Cutting a 12-site piece of the triangular lattice into fragments: lower bounds in the Hubbard model

The sites, with one orbital each, lie on a triangular grid:

       1
     2   3       4   5
       6   7   8   9
10  11  12

The 18 nearest-neighbour bonds are 1–2–3, 4–5, 6–7–8–9, 10–11–12, 1–3, 2–6, 3–6, 3–7, 4–8, 4–9, 5–9, 6–11, 6–12 and 7–12. The Hamiltonian is H = −t Σ hᵢⱼ + U Σ nᵢ↑nᵢ↓, where hᵢⱼ = Σσ (c†ᵢσ cⱼσ + h.c.) hops along a bond. Here t = 1 and U = 12, so energies are in units of t.

We bound E₀, the lowest energy of this finite lattice model with 11 electrons, using interacting pieces of at most six sites.

Bounds are rounded outwards (lower ones down, upper ones up, after a tiny safety margin that can shift even round values). Gaps and percentages come from the printed numbers.

From above, the best determinant found gives −4.284 and a Lanczos vector of spin 1/2 over 731,808 determinants gives E₀ ≤ −5.857, with a hopping energy of −8.41. For a lower bound, put xᵢ = nᵢ − 1 and qᵢ = xᵢ²/2. Since Σxᵢ = −1, the on-site terms equal 12Σqᵢ − 6, and any multiple μ(Σxᵢ + 1) can be subtracted. If H is cut into pieces, E₀ is at least the sum of their lowest eigenvalues, each taken over all electron numbers N and spins S (Anderson's bound).

Start with the bonds. Each term is shared equally among those of the 18 pieces that contain it. Here μ = −5.4, which leaves a constant of −0.6. Like pieces share a row.

piece | how many | N, S | energy ≥
−h₁₂ + 6q₁ + 4q₂ + 2.7x₁ + 1.8x₂ | 3 | 1, 1/2 | −0.752
−h₁₃ + 6q₁ + 3q₃ + 2.7x₁ + 1.35x₃ | 1 | 2, 0 | −0.807
−h₂₃ + 4q₂ + 3q₃ + 1.8x₂ + 1.35x₃ | 3 | 2, 0 | −0.916
−h₂₆ + 4q₂ + 2.4q₆ + 1.8x₂ + 1.08x₆ | 3 | 2, 0 | −0.985
−h₃₆ + 3q₃ + 2.4q₆ + 1.35x₃ + 1.08x₆ | 2 | 2, 0 | −1.068
−h₃₇ + 3(q₃ + q₇) + 1.35(x₃ + x₇) | 1 | 2, 0 | −1.001
−h₄₈ + 4(q₄ + q₈) + 1.8(x₄ + x₈) | 4 | 2, 0 | −0.829
−h₁₀,₁₁ + 12q₁₀ + 4q₁₁ + 5.4x₁₀ + 1.8x₁₁ | 1 | 1, 1/2 | −0.620

So E₀ ≥ −0.6 − 3×0.752 − 0.807 − 3×0.916 − 3×0.985 − 2×1.068 − 1.001 − 4×0.829 − 0.620 = −16.439. The pieces' ground states disagree: ⟨q₁₁⟩ is 0.073 in {11, 12} but 0.299 in {10, 11} (the symmetry-averaged trial state has 0.058). Moving a little of a term to the piece where it contributes the higher energy raises the sum.

The next table tunes the shares, then adds a free-electron piece that spans the whole graph (its minimum is −Σ|one-electron levels|), and then lets overlapping pieces trade terms Sᵢ·Sⱼ, xᵢxⱼ and longer hops that cancel in the sum. Each entry has its own tuned μ. A piece that lies inside a larger one is dropped. A linking piece is a bond that those rings miss, with its neighbours if that makes at most six.

pieces | how many | sites in each | equal | tuned | free piece | trades | gap/hopping energy | seconds
bonds | 18 | 2 | −16.36 | −16.23 | −12.95 | −12.95 | 84% | 1.7
stars (a site and its neighbours) | 6 | 4–6 | −7.60 | −6.66 | −6.66 | −6.52 | 7.9% | 7.7
connected triples | 28 | 3 | −11.93 | −9.03 | −9.03 | −8.87 | 36% | 7.3
connected sets of four | 44 | 4 | −11.42 | −7.16 | −7.16 | −6.99 | 13% | 63
fused triangles (joined in pairs where they share a bond) with linking pieces | 7 | 2–4 | −8.01 | −7.49 | −7.49 | −7.39 | 18% | 1.7

For the stars, the three steps remove 54%, 0% and 8% of the equal shares' gap.

Here is a whole certificate on the stars, with the shares from the column “tuned” rounded. Here μ = −3.3, which leaves a constant of −2.7. A piece's slack is its mean in the trial state less its bound.

piece | copies | N, S | energy ≥ | slack
−(h₁₂ + h₁₃) − 0.85h₂₃ − 0.7h₂₆ − 0.5h₃₆ − 0.3h₃₇ − 0.2h₆₇ + 12q₁ + 10.55q₂ + 8.15q₃ + 2.8q₆ + 1.2q₇ + 3.3x₁ + 3x₂ + 2.25x₃ + 0.85x₆ + 0.2x₇ | 1 | 4, 0 | −0.956 | 0.161
−0.15h₂₃ − 0.3h₂₆ − 0.4(h₃₆ + h₃₇) − 0.5h₆₇ − 0.55h₆,₁₁ − 0.65h₆,₁₂ − 0.6h₇,₁₂ − 0.45h₁₁,₁₂ + 1.45q₂ + 2.75q₃ + 6.6q₆ + 4.1q₇ + 3.7q₁₁ + 7.1q₁₂ + 0.3x₂ + 0.7(x₃ + x₁₁) + 1.7x₆ + 0.95x₇ + 1.8x₁₂ | 1 | 6, 0 | −0.787 | 0.183
−0.1h₃₆ − 0.3(h₃₇ + h₆₇) − 0.15h₆,₁₂ − 0.5h₇₈ − 0.4h₇,₁₂ + 1.1q₃ + 1.2q₆ + 5.25q₇ + 2.45q₈ + 1.9q₁₂ + 0.35x₃ + 0.3x₆ + 1.45x₇ + 0.7x₈ + 0.6x₁₂ | 1 | 4, 1 | −0.481 | 0.211
−(h₄₅ + h₅₉) − 0.6(h₄₈ + h₈₉) − 0.85h₄₉ + 10.1(q₄ + q₉) + 12q₅ + 2.45q₈ + 2.75(x₄ + x₉) + 3.3x₅ + x₈ | 1 | 3, 1/2 | −0.840 | 0.055
−0.4(h₄₈ + h₈₉) − 0.15h₄₉ − 0.5h₇₈ + 1.9(q₄ + q₉) + 1.45q₇ + 7.1q₈ + 0.55(x₄ + x₉) + 0.7x₇ + 1.6x₈ | 1 | 4, 1 | −0.371 | 0.136
−0.45h₆,₁₁ − 0.2h₆,₁₂ − h₁₀,₁₁ − 0.55h₁₁,₁₂ + 1.4q₆ + 12q₁₀ + 8.3q₁₁ + 3q₁₂ + 0.45x₆ + 3.3x₁₀ + 2.6x₁₁ + 0.9x₁₂ | 1 | 3, 1/2 | −0.571 | 0.103

So E₀ ≥ −2.7 − 0.956 − 0.787 − 0.481 − 0.840 − 0.371 − 0.571 = −6.706. The slacks add up to 0.849, which is this certificate's gap, and 25% of that lies in the piece on {3, 6, 7, 8, 12}. The best entry in the table of all the cuts gives −6.52 ≤ E₀ ≤ −5.857.